Carrying a lower bound's operators from one molecule to another: 4 electrons in 5 orbitals of the benzenium ion with its C4–H10 bond stretched to 2.40 Å

The benzenium ion (C₆H₇⁺, SMILES C1=C[CH+]C=CC1, with its heavy atoms numbered from the left), with its C4–H10 bond stretched from 1.08 to 2.40 Å. Bond lengths in Å: C2–C3, C3–C4 1.40; C4–C5 1.37. We keep 4 electrons in 5 localized RHF/6-31G* orbitals, and freeze the other 38. Filled in the mean field: 1 = σ(C4–H10), 2 = π(C3–C4–C5). Empty: 3 = π*(C2–C3–C4), 4 = π*(C4–C5), 5 = σ*(C4–H10).

Let a_p and b_p remove an up and a down electron from orbital p, and E_pq = a_p†a_q + b_p†b_q. Then H = Σ h_pq E_pq + ½ Σ (pq|rs) (E_pq E_rs − δ_qr E_ps) is defined by these rounded integrals, with h_pq = h_qp and (pq|rs) = (qp|rs) = (rs|pq). Any others are set to zero. That can drop small repulsion integrals. With that and the rounding, this H is only a model of the active space. Energies are in millihartree.
h11 = −1596, h22 = −1616, h33 = −1059, h44 = −1235, h55 = −1410, h15 = −239, h23 = −128, h24 = −143, h34 = −32
(11|11) = 444, (11|22) = 304, (11|33) = 247, (11|44) = 285, (11|55) = 446, (22|22) = 415, (22|33) = 335, (22|44) = 411, (22|55) = 294, (33|33) = 494, (33|44) = 273, (33|55) = 240, (44|44) = 494, (44|55) = 277, (55|55) = 489
(12|12) = 13, (13|13) = 6, (14|14) = 12, (15|15) = 177, (23|23) = 62, (24|24) = 107, (25|25) = 9, (34|34) = 22, (35|35) = 5, (45|45) = 9
(11|15) = 32, (11|23) = 45, (11|24) = 63, (11|34) = 44, (22|15) = 109, (22|23) = 45, (22|24) = 29, (22|34) = 35, (33|15) = 78, (33|23) = −65, (33|24) = 58, (33|34) = 10, (44|15) = 100, (44|23) = 65, (44|24) = −47, (44|34) = 20, (55|15) = −16, (55|23) = 44, (55|24) = 60, (55|34) = 43
(12|13) = 8, (12|14) = 11, (12|25) = 10, (12|35) = 7, (12|45) = 10, (13|14) = 8, (13|25) = 6, (13|35) = 5, (13|45) = 7, (14|25) = 9, (14|35) = 7, (14|45) = 10, (15|23) = 28, (15|24) = 39, (15|34) = 27, (23|24) = 5, (23|34) = 22, (24|34) = 36, (25|35) = 6, (25|45) = 8, (35|45) = 6

E₀ is the lowest energy of this finite-basis H for 4 electrons with total spin 0. ⟨H⟩ is linear in the moments γ_pq = ⟨E_pq⟩ and Γ(pq|rs) = ⟨E_pq E_rs⟩ − δ_qr γ_ps, the spin-free one- and two-electron reduced density matrices (RDMs). As H is real, we can take the state to be real, with γ_pq = γ_qp and Γ(pq|rs) = Γ(rs|pq) = Γ(qp|sr). Minimizing ⟨H⟩ over all values of the moments that meet a chosen set of necessary conditions is a semidefinite program, and gives a lower bound (the variational 2-RDM method, or bootstrap).

Our operators are the excitations E_pq, the triplet excitations M_pq = √6 b_p†a_q, the singlet pairs S_pq = b_q a_p + b_p a_q, the triplet pairs T_pq = √6 a_q a_p, the hole pairs S† and T†, and c_p = √2 a_p and c†. The square roots only clear fractions. Averaging a state over all directions of its spin leaves γ and Γ unchanged, so we always do so, for trial states too. Then γ and Γ determine the averages of our operators' products. Normal ordering gives
⟨M_pq†M_rs⟩ = 3δ_pr γ_qs − Γ(qp|rs) − 2Γ(qs|rp)
⟨S_pq†S_rs⟩ = Γ(pr|qs) + Γ(ps|qr)
⟨T_pq†T_rs⟩ = Γ(pr|qs) − Γ(ps|qr)
For holes, add 2δ_pq w_rs + 2δ_rs w_pq − δ_ps w_rq − δ_rq w_ps to each Γ(pq|rs), where w = δ − γ.

The N-representability conditions that we impose are:
- Sum rules, two for the number of electrons and one for the total spin: Σ γ_pp = 4, Σ_r Γ(pq|rr) = 3γ_pq and Σ_r Γ(pr|rq) = 0.
- Box bounds: 0 ≤ γ_pp ≤ 2, 0 ≤ Γ(pp|qq) ≤ 4, and any other γ is within ±1 and Γ within ±2.
- ⟨A†A⟩ ≥ 0 for each single operator A above.
- The square O†O has ⟨O†O⟩ ≥ 0 for every real combination O of the operators in a chosen basis, so that their moment matrix ⟨A†B⟩ is positive semidefinite. It has a block for each type of operator, and the constant 1 counts as type E. Complete blocks give the P (S, T), Q (S†, T†) and G (E, M) conditions.

This H is small enough to diagonalize, so we do that first. To make a trial state, we take the main kets of the exact lowest state, and optimize and round their amplitudes. This trial state, which we don't normalize, gives an upper bound. In its kets, pq creates the singlet pair a_p†b_q† + a_q†b_p†, and pp creates a_p†b_p†.
ψ = 100|11 22⟩ − 39|22 55⟩ − 14|11 44⟩ − 6|11 33⟩ + 6|44 55⟩ + 4|12 45⟩ − 4|15 22⟩ − 2|11 24⟩ + 2|33 55⟩ + |11 34⟩ + |12 35⟩ − |15 23⟩ + |24 55⟩
Its energy is U ≈ −4467.540, and its correlation energy, counted from its first ket, is 93. The orbitals hold 1.73, 1.95, 0.01, 0.05 and 0.27 electrons, each rounded separately. By the gap we mean U minus the lower bound, and by a gain or loss a rise or fall of the lower bound. We also solve with complete blocks beforehand, and use that bound and E₀ to judge our progress and decide when to stop.

We start with these operators in the basis:
Complete blocks: E, M
The bound is then −4482.09.

At each step we look for single operators or small groups that would rule out the current minimizer, and shortlist them, mainly by cheap estimates that use ψ. We try each candidate by solving again, and keep the one that raises the bound most per operator. Those that we show or work through are picked afterwards: the winner, and a sample that favours large gains and violations. Choices are made before rounding, and ties or very near ties are broken arbitrarily. Gains, losses and computed bounds follow from the rounded gaps, so a very small gain or loss shows as zero. Moments, matrix entries, weights and other diagnostics are each rounded from unrounded values, so they can disagree in the last digits, or show as zero when small. Numbers are computed in floating point unless they are called proved. Proved bounds are rounded outwards, and the windows between them come from the printed numbers, as do percentages. By the minimizer we mean the optimal moments, taken near their analytic centre if they aren't unique.

The dual solution is a certificate: it writes ⟨H⟩ as the bound plus nonnegative terms, such as weighted squares. A term's slack is its value in ψ, so the slacks add up to the gap and show where the bound, or ψ, falls short. In a tight certificate, an operator's square can therefore have a large weight only if the operator nearly annihilates ψ. A certificate's split into squares isn't unique, so squares that we quote in different places can come from different splits. If a square averages to −v at the minimizer, forcing it up to zero should raise the bound by about kv²/2, where k is its stiffness. A new operator often gains more than that, since it allows other squares too. One extra solve gives the stiffness of every square: 1/k = gᵀ(∇²Φ)⁻¹g, where g is the gradient of that average with respect to the independent moments, and Φ = −μ Σ log det is the interior-point solver's barrier, summed over the blocks and scalar inequalities, at the central path's point with μ = gap/200.

Step 1. The gap is 14.55. We try 22 candidates, and show 8.
Slack in each block or other part of the certificate, leaving out any that rounds to zero: box bounds 0.1, single operators 0.3, E 9.4, M 4.8.
Terms with most slack, taking at most one from each block: the square of E44 + 0.71 E23 + 0.65 E22 − 2.53 + … with weight 176 has 4.0; the square of M14 + 0.9 M13 + 0.87 M54 + 0.71 M53 + … with weight 6.0 has 1.8.
The off-diagonal moments that lower the minimizer's energy most, relative to ψ, are Γ(23|23) = −0.26 (−0.11 in ψ; coefficient 62 in ⟨H⟩, counting every term with this moment), Γ(24|24) = −0.35 (−0.27 in ψ; coefficient 107 in ⟨H⟩), γ15 = −0.031 (−0.040 in ψ; coefficient −478 in ⟨H⟩) and Γ(14|14) = −0.26 (0.00 in ψ; coefficient 12 in ⟨H⟩).
add | lowest eigenvector of the enlarged matrix | eigenvalue −v | eigenvector's square in ψ | k | kv²/2 | gain
S11, S33 | S33 + 0.1 S11 | −0.033 | 0.046 | 150 | 0.08 | 0.17
S11, S44, S55 | 0.7 S55 + 0.7 S44 + 0.3 S11 | −0.18 | 0.059 | 16 | 0.26 | 0.67
S22, S33 | S33 + 0.1 S22 | −0.069 | 0.022 | 1400 | 3.3 | 3.30
S22, S33, S44 | 0.7 S33 + 0.7 S44 + 0.2 S22 | −0.19 | 0.022 | 200 | 3.6 | 6.13
S33, S34 | 0.8 S33 − 0.6 S34 | −0.013 | 0.011 | 1800 | 0.15 | 0.33
S11†, S44†, S55† | 0.9 S11† + 0.4 S55† + 0.1 S44† | −0.066 | 0.060 | 120 | 0.26 | 0.31
S15†, S22† | 0.9 S15† + 0.4 S22† | −0.021 | 0.025 | 60 | 0.01 | 0.02
T23, T24 | 0.7 T23 + 0.7 T24 | −0.052 | 0.0063 | 1100 | 1.5 | 1.48
We keep S22, S33 and S44. To see why S44 and S22 go together, note that S44|11 44⟩ = S22|11 22⟩. These kets have amplitudes −14 and 100 in ψ, so they cancel in S44 + 0.14 S22. Its square averages to 0.00031 in ψ, against 0.078 for S44 alone. The new certificate has S22 in the square of S44 + 0.82 S33 + 0.23 S22, with weight 49, and its cross terms with S22 supply 37 of the coefficient 62 of Γ(23|23) in ⟨H⟩.

Step 2. The gap is 8.42. We try 19 candidates, and show 8.
Slack by part: single operators 0.1, E 4.3, M 3.7, S 0.3.
Terms with most slack: the square of M13 + 0.99 M14 + 0.75 M25 + 0.2 M54 + … with weight 8.2 has 1.9; the square of E54 + 0.95 E21 + 0.82 E53 + 0.77 E14 + … with weight 21 has 1.7.
(a) The minimizer has Γ(23|33) = 0.015 (0.000 in ψ; coefficient −130 in ⟨H⟩), Γ(22|33) = 0.003, Γ(23|32) = 0.002 and Γ(33|33) = 0.009. For O = S23 − 0.8 S33,
⟨O†O⟩ = [Γ(22|33) + Γ(23|32)] + 1.28Γ(33|33) − 3.2Γ(23|33) = 0.005 + 0.012 − 0.048 = −0.031, against 0.010 in ψ.
Adding S23 would give the enlarged matrix the lowest eigenvalue −0.030, whose eigenvector's square has stiffness 2800, which suggests a gain of 1.3. It gains 1.73.
(b) The minimizer has Γ(12|52) = −0.06 (0.00 in ψ; coefficient 20 in ⟨H⟩). For A = S15†, B = S22† and C = S44†,
⟨A†A⟩ = 2 − γ11 − γ55 + Γ(11|55) + Γ(15|51) = 0.02
⟨A†B⟩ = 2Γ(12|52) = −0.12, ⟨B†B⟩ = 4 − 4γ22 + 2Γ(22|22) = 0.16
⟨A†C⟩ = 2Γ(14|54) = −0.04, ⟨B†C⟩ = 2Γ(24|24) = −0.65, ⟨C†C⟩ = 4 − 4γ44 + 2Γ(44|44) = 3.85
So O = A + 0.9B + 0.2C has ⟨O†O⟩ = −0.16, against 0.042 in ψ.
Adding S15†, S22† and S44† would give eigenvalue −0.089 and stiffness 47, so we expect 0.19. They gain 0.20.
(c) The minimizer has Γ(14|14) = −0.27 (0.00 in ψ; coefficient 12 in ⟨H⟩), Γ(11|11) = 1.71, Γ(12|12) = 0.03, Γ(22|22) = 1.91, Γ(24|24) = −0.33 and Γ(44|44) = 0.056. For O = S44 + 0.2 S11 + 0.2 S22,
⟨O†O⟩ = 2Γ(44|44) + 0.08Γ(11|11) + 0.08Γ(22|22) + 0.8Γ(14|14) + 0.8Γ(24|24) + 0.16Γ(12|12) = 0.112 + 0.137 + 0.153 − 0.216 − 0.264 + 0.005 = −0.073, against 0.15 in ψ.
Adding S11 would give eigenvalue −0.10 and stiffness 54, so we expect 0.27. It gains 0.54.
Gains from other candidates: S11 and S55 → 1.23; S55 → 0.01; S15† and S22† → 0.08; T15 and T24 → 0.01; T23 and T24 → 0.12.
We keep S23, which takes a singlet pair from π(C3–C4–C5) and π*(C2–C3–C4). Since S23 takes an electron from the nearly empty π*(C2–C3–C4), it nearly annihilates ψ, and its square averages to only 0.0015 there. The new certificate has S23 in the square of S33 − 0.6 S23 + 0.34 S44 + 0.13 S22, with weight 80.

Step 3. The gap is 6.69. We try 15 candidates, and show 4.
(a) The minimizer has Γ(12|52) = −0.05 (0.00 in ψ; coefficient 20 in ⟨H⟩). For A = S15†, B = S22† and C = S44†,
⟨A†A⟩ = 2 − γ11 − γ55 + Γ(11|55) + Γ(15|51) = 0.02
⟨A†B⟩ = 2Γ(12|52) = −0.11, ⟨B†B⟩ = 4 − 4γ22 + 2Γ(22|22) = 0.12
⟨A†C⟩ = 2Γ(14|54) = −0.03, ⟨B†C⟩ = 2Γ(24|24) = −0.63, ⟨C†C⟩ = 4 − 4γ44 + 2Γ(44|44) = 3.88
So O = A + B + 0.2C has ⟨O†O⟩ = −0.19, against 0.038 in ψ.
Adding S15†, S22† and S44† would give eigenvalue −0.094 and stiffness 67, so we expect 0.30. They gain 0.25.
(b) The minimizer has Γ(14|14) = −0.24 (0.00 in ψ; coefficient 12 in ⟨H⟩), Γ(25|25) = −0.21 (0.00 in ψ; coefficient 9 in ⟨H⟩), Γ(11|11) = 1.72, Γ(12|12) = 0.03, Γ(15|15) = −0.67, Γ(22|22) = 1.93, Γ(24|24) = −0.31, Γ(44|44) = 0.05, Γ(45|45) = 0.01 and Γ(55|55) = 0.26. For O = S44 + 0.9 S55 + 0.5 S11 + 0.2 S22,
⟨O†O⟩ = 2Γ(44|44) + 1.62Γ(55|55) + 0.5Γ(11|11) + 0.08Γ(22|22) + 3.6Γ(45|45) + 2Γ(14|14) + 0.8Γ(24|24) + 1.8Γ(15|15) + 0.72Γ(25|25) + 0.4Γ(12|12) = 1.54 (diagonal) − 2.04 (cross terms) = −0.50, against 0.090 in ψ.
Adding S11 and S55 would give eigenvalue −0.28 and stiffness 16, so we expect 0.63. They gain 1.04, and separately they gain 0.50 and 0.04.
Gains from other candidates: S11 → 0.50; T15 and T24 → 0.04.
We keep S11 and S55. Note that S55|22 55⟩ = S11|11 22⟩. These kets have amplitudes −39 and 100 in ψ, so they cancel in S55 + 0.39 S11. Its square averages to 0.0003 in ψ, against 0.52 for S55 alone. The new certificate has S11 in the square of S55 + 0.39 S11 − 0.26 S23 + 0.11 S44 + …, with weight 25, and its cross terms with S11 supply 40 of the coefficient 177 of Γ(15|15) in ⟨H⟩.

With 6 operators added, the gap is 5.65. We stop here, and accept this gap against the 2.979 that complete blocks would leave. We try removing each operator in turn, and drop E33, M21, M33 and M35, which add little. The gap is then 5.73.

The sum-of-squares certificate for the conditions that we chose, rounded to rational numbers and verified in exact arithmetic, proves E₀ ≥ −4473.28. These are some of its main squares:
weight | operator | slack
153 | E24 + 0.33 E23 + 0.23 E15 + 0.23 E43 + … | 0.3
129 | E15 − 0.54 E55 − 0.46 E11 + 0.69 + … | 0.7
52 | E11 + 0.99 E55 + 0.59 E43 − 1.48 + … | 0.1
27 | S55 + 0.39 S11 − 0.27 S23 + 0.07 S44 + … | 0.2
Since E24 takes an electron from the nearly empty π*(C4–C5), it nearly annihilates ψ, and its square averages to only 0.043 there.

With the trial state, we have proved −4473.28 ≤ E₀ ≤ −4467.54, a window of 5.74, or 6.2% of ψ's correlation energy. Our earlier diagonalization gave E₀ ≈ −4467.92, so the lower bound is off by 5.36 and the upper by 0.38.

The next molecule: The cation C₄H₅⁺ (SMILES C#C[CH+]C, with its heavy atoms numbered from the left). Bond lengths in Å: C1–C2 1.22; C2–C3 1.37. We keep 4 electrons in 5 localized RHF/6-31G* orbitals, and freeze the other 24. Filled in the mean field: 1 = σ(C1–C2), 2 = π(C1–C2–C3). Empty: 3 = π*(C2–C3), 4 = π*(C1–C2), 5 = σ*(C1–C2). We choose molecules whose active orbitals, when localized, have the same pattern of σ and π bonds, if any. We number each one's orbitals to match the last as well as we can, by their integrals and mean-field density, and carry each operator over by those numbers. H now has these integrals:
h11 = −2955, h22 = −2038, h33 = −1285, h44 = −1755, h55 = −1320, h15 = 55, h23 = −255, h24 = 18, h34 = −24
(11|11) = 771, (11|22) = 494, (11|33) = 306, (11|44) = 535, (11|55) = 733, (22|22) = 445, (22|33) = 359, (22|44) = 429, (22|55) = 500, (33|33) = 541, (33|44) = 274, (33|55) = 318, (44|44) = 536, (44|55) = 557, (55|55) = 752
(12|12) = 63, (13|13) = 16, (14|14) = 33, (15|15) = 139, (23|23) = 76, (24|24) = 106, (25|25) = 28, (34|34) = 17, (35|35) = 10, (45|45) = 48
(11|15) = 4, (11|23) = 114, (11|24) = 19, (11|34) = −33, (22|15) = −34, (22|23) = 57, (22|24) = −41, (22|34) = −33, (33|15) = −46, (33|23) = −77, (33|24) = −73, (33|34) = −10, (44|15) = 45, (44|23) = 80, (44|24) = 58, (44|34) = −14, (55|15) = −2, (55|23) = 112, (55|24) = 10, (55|34) = −39
(12|13) = 30, (12|14) = 14, (12|25) = −9, (12|35) = −14, (12|45) = 49, (13|14) = 2, (13|25) = −9, (13|35) = −9, (13|45) = 22, (14|25) = 25, (14|35) = 10, (14|45) = 20, (15|23) = −14, (15|24) = 90, (15|34) = 32, (23|34) = −21, (24|34) = 32, (25|35) = 15, (35|45) = −9

As before, we first diagonalize H, solve with complete blocks, and make a trial state:
ψ = 500|11 22⟩ − 61|11 44⟩ − 42|11 33⟩ − 20|22 55⟩ − 18|11 34⟩ + 13|11 24⟩ − 11|15 24⟩ + 8|12 45⟩ − 8|22 44⟩ − 5|11 23⟩ − 5|11 55⟩ + 4|15 44⟩ + 4|44 55⟩ − 2|12 35⟩ + 2|15 34⟩
Its energy is U ≈ −6956.481, and its correlation energy, counted from its first ket, is 36. The orbitals hold 1.99, 1.95, 0.02, 0.04 and 0.01 electrons, each rounded separately.

With the same 53 operators, the bound is −6960.13 and the gap is 3.65. This is what removing some of them would lose, for the last H and for this one:
operator | loss before | loss now
E13 | 1.63 | 3.33
E22 | 2.34 | 0.03
E24 | 30.1 | 9.81
E32 | 1.93 | 0.83
E44 | 0.73 | 0.59
M12 | 0.21 | 0.26
M22 | 0.20 | 0.00
M43 | 0.70 | 0.25
M53 | 0.16 | 0.05

Step 1. The gap is 3.65. We try 19 candidates, and show 9.
Terms with most slack: the square of E12 + 0.94 E45 − 0.48 E53 + 0.48 E13 + … with weight 102 has 0.6; the square of M12 + 0.26 M54 + 0.2 M25 + 0.2 M14 + … with weight 51 has 0.5.
(a) The minimizer has Γ(12|54) = −0.006 (−0.003 in ψ; coefficient 98 in ⟨H⟩) and Γ(11|55) = 0.0034 (0.0049 in ψ). For A = T15 and B = T24,
⟨A†A⟩ = Γ(11|55) − Γ(15|51) = 0
⟨A†B⟩ = Γ(12|54) − Γ(14|52) = −0.0062, ⟨B†B⟩ = Γ(22|44) − Γ(24|42) = 0.006
So O = A + 0.6B has ⟨O†O⟩ = −0.0053, against 0.00033 in ψ.
Adding T15 and T24 would give eigenvalue −0.0040 and stiffness 43000, so we expect 0.34. They gain 0.48.
(b) The minimizer has Γ(23|23) = −0.180 (−0.163 in ψ; coefficient 76 in ⟨H⟩) and Γ(23|43) = −0.0025 (−0.0042 in ψ; coefficient −42 in ⟨H⟩). For A = S33, B = S24 and C = S22,
⟨A†A⟩ = 2Γ(33|33) = 0.0346
⟨A†B⟩ = 2Γ(23|43) = −0.0050, ⟨B†B⟩ = Γ(22|44) + Γ(24|42) = 0.0097
⟨A†C⟩ = 2Γ(23|23) = −0.3593, ⟨B†C⟩ = 2Γ(22|24) = 0.098, ⟨C†C⟩ = 2Γ(22|22) = 3.87
So O = A − 0.5B + 0.1C has ⟨O†O⟩ = −0.00094, against 0.0020 in ψ.
Adding S24 would give eigenvalue −0.0018 and stiffness 9700, so we expect 0.02. It gains 0.08.
(c) The minimizer has Γ(14|14) = −0.07 (−0.03 in ψ; coefficient 33 in ⟨H⟩). For A = S11†, B = S55† and C = S44†,
⟨A†A⟩ = 4 − 4γ11 + 2Γ(11|11) = 0.0064
⟨A†B⟩ = 2Γ(15|15) = −0.191, ⟨B†B⟩ = 4 − 4γ55 + 2Γ(55|55) = 3.98
⟨A†C⟩ = 2Γ(14|14) = −0.14, ⟨B†C⟩ = 2Γ(45|45) = 0.02, ⟨C†C⟩ = 4 − 4γ44 + 2Γ(44|44) = 3.91
So O = A + 0.05B + 0.04C has ⟨O†O⟩ = −0.0076, against 0.0028 in ψ.
Adding S11†, S44† and S55† would give eigenvalue −0.0076 and stiffness 15000, so we expect 0.43. They gain 0.40.
Gains from other candidates: M21 → 0.16; S15 and S24 → 0.12; S15, S24 and S34 → 0.18; S11† and S23† → 0.02; S11† and S55† → 0.08; T15, T24 and T34 → 0.57.
We keep T15 and T24.

Step 2. The gap is 3.17. We try 12 candidates, and show 8.
(a) The minimizer has Γ(14|14) = −0.065 (−0.031 in ψ; coefficient 33 in ⟨H⟩). For A = S11†, B = S55† and C = S44†,
⟨A†A⟩ = 4 − 4γ11 + 2Γ(11|11) = 0.0063
⟨A†B⟩ = 2Γ(15|15) = −0.187, ⟨B†B⟩ = 4 − 4γ55 + 2Γ(55|55) = 3.98
⟨A†C⟩ = 2Γ(14|14) = −0.13, ⟨B†C⟩ = 2Γ(45|45) = 0.02, ⟨C†C⟩ = 4 − 4γ44 + 2Γ(44|44) = 3.91
So O = A + 0.05B + 0.03C has ⟨O†O⟩ = −0.0067, against 0.0013 in ψ.
Adding S11†, S44† and S55† would give eigenvalue −0.0068 and stiffness 17000, so we expect 0.39. They gain 0.39.
(b) The minimizer has Γ(12|13) = −0.009 (0.000 in ψ; coefficient 60 in ⟨H⟩) and Γ(11|33) = 0.037 (0.033 in ψ). For A = M13, B = M21 and C = M31,
⟨A†A⟩ = 3γ33 − 2Γ(11|33) − Γ(13|31) = 0.0028
⟨A†B⟩ = −3Γ(12|13) = 0.027, ⟨B†B⟩ = 3γ11 − 2Γ(11|22) − Γ(12|21) = 0.15
⟨A†C⟩ = −3Γ(13|13) = 0.10, ⟨B†C⟩ = −2Γ(11|23) − Γ(12|31) = 0.08, ⟨C†C⟩ = 3γ11 − 2Γ(11|33) − Γ(13|31) = 5.91
So O = A − 0.2B − 0.01C has ⟨O†O⟩ = −0.0031, against 0.0071 in ψ.
Adding M21 would give eigenvalue −0.0056 and stiffness 4300, so we expect 0.07. It gains 0.14.
(c) The minimizer has Γ(13|54) = 0.0027 (0.0001 in ψ; coefficient 44 in ⟨H⟩). For A = T34 and B = T15,
⟨A†A⟩ = Γ(33|44) − Γ(34|43) = 0
⟨A†B⟩ = Γ(13|54) − Γ(14|53) = 0.0033, ⟨B†B⟩ = Γ(11|55) − Γ(15|51) = 0.0004
So O = A − 0.9B has ⟨O†O⟩ = −0.0056, against 0.0018 in ψ.
Adding T34 would give eigenvalue −0.0033 and stiffness 13000, so we expect 0.07. It gains 0.09.
Gains from other candidates: M35 → 0.03; S34 → 0.05; S11† and S23† → 0.01; S11† and S55† → 0.08; T23 → 0.06.
We keep M21, which moves an electron from σ(C1–C2) to π(C1–C2–C3) and flips its spin.

Step 3. The gap is 3.03. We try 18 candidates, and show 10.
Slack by part: single operators 0.01, E 1.16, M 1.26, S 0.31, T 0.29.
(a) The minimizer has Γ(14|14) = −0.062 (−0.031 in ψ; coefficient 33 in ⟨H⟩) and Γ(12|12) = −0.001 (0.005 in ψ; coefficient 63 in ⟨H⟩). For A = S11†, B = S22† and C = S44†,
⟨A†A⟩ = 4 − 4γ11 + 2Γ(11|11) = 0.0077
⟨A†B⟩ = 2Γ(12|12) = −0.0026, ⟨B†B⟩ = 4 − 4γ22 + 2Γ(22|22) = 0.103
⟨A†C⟩ = 2Γ(14|14) = −0.124, ⟨B†C⟩ = 2Γ(24|24) = −0.493, ⟨C†C⟩ = 4 − 4γ44 + 2Γ(44|44) = 3.90
So O = A + 0.4B + 0.08C has ⟨O†O⟩ = −0.0043, against 0.015 in ψ.
Adding S11†, S22† and S44† would give eigenvalue −0.0037 and stiffness 5100, so we expect 0.03. They gain 0.05.
(b) The minimizer has Γ(12|12) = −0.001 (0.005 in ψ; coefficient 63 in ⟨H⟩) and Γ(13|13) = −0.035 (0.000 in ψ; coefficient 16 in ⟨H⟩). For A = S11†, B = S22†, C = S33† and D = S44†,
⟨A†A⟩ = 4 − 4γ11 + 2Γ(11|11) = 0.008
⟨A†B⟩ = 2Γ(12|12) = −0.003, ⟨B†B⟩ = 4 − 4γ22 + 2Γ(22|22) = 0.103
⟨A†C⟩ = 2Γ(13|13) = −0.070, ⟨B†C⟩ = 2Γ(23|23) = −0.35, ⟨C†C⟩ = 4 − 4γ33 + 2Γ(33|33) = 3.96
⟨A†D⟩ = 2Γ(14|14) = −0.124, ⟨B†D⟩ = 2Γ(24|24) = −0.49, ⟨C†D⟩ = 2Γ(34|34) = 0.05, ⟨D†D⟩ = 4 − 4γ44 + 2Γ(44|44) = 3.90
So O = A + 0.8B + 0.1C + 0.1D has ⟨O†O⟩ = −0.024, against 0.023 in ψ.
Adding S11†, S22†, S33† and S44† would give eigenvalue −0.018 and stiffness 2400, so we expect 0.39. They gain 0.44.
Gains from other candidates: M35 → 0.04; S12, S25, S35 and S45 → 0.07; S15 → 0.02; S25, S35 and S45 → 0.02; S34 → 0.05; S11†, S44† and S55† → 0.27; T13, T14 and T25 → 0.05; T23 → 0.07.
We keep S11†, S22†, S33† and S44†. The new certificate has S33† in the square of S11† + 0.52 S22† + 0.09 S44† + 0.06 S33†, with weight 41, and its cross terms with S33† supply 9.2 of the coefficient 16 of Γ(13|13) in ⟨H⟩.

With 7 operators added, the gap is 2.589. We stop here, and accept this gap against the 1.102 that complete blocks would leave. We try removing each operator in turn, and drop E31, M11, M22, M31, M45 and M53, which add little. The gap is then 2.706.

The sum-of-squares certificate for the conditions that we chose, rounded to rational numbers and verified in exact arithmetic, proves E₀ ≥ −6959.187. These are some of its main squares:
weight | operator | slack
712 | E15 + 0.2 E24 + 0.09 E44 − 0.2 + … | 0.18
139 | E24 + 0.2 E55 + 0.18 E44 − 0.41 + … | 0.10
135 | M15 + 0.33 M24 − 0.27 M23 − 0.11 M43 + … | 0.08
77 | S33 + 0.28 S44 + 0.13 S22 + 0.12 S55 + … | 0.10
Note that S33|11 33⟩ = S22|11 22⟩. These kets have amplitudes −42 and 500 in ψ, so they cancel in S33 + 0.084 S22. Its square averages to 0.00005 in ψ, against 0.027 for S33 alone.

With the trial state, we have proved −6959.187 ≤ E₀ ≤ −6956.480, a window of 2.707, or 7.5% of ψ's correlation energy. Our earlier diagonalization gave E₀ ≈ −6956.653, so the lower bound is off by 2.534 and the upper by 0.173.

Here is a summary, with the gap that each H has if we give it the final basis, or complete blocks:
molecule | gap at first | added | dropped | kept | gap then | with the final basis | with complete blocks
1 | 14.55 | 6 | 4 | 53 | 5.73 | 7.42 | 2.979
2 | 3.65 | 7 | 6 | 54 | 2.706 | 2.706 | 1.102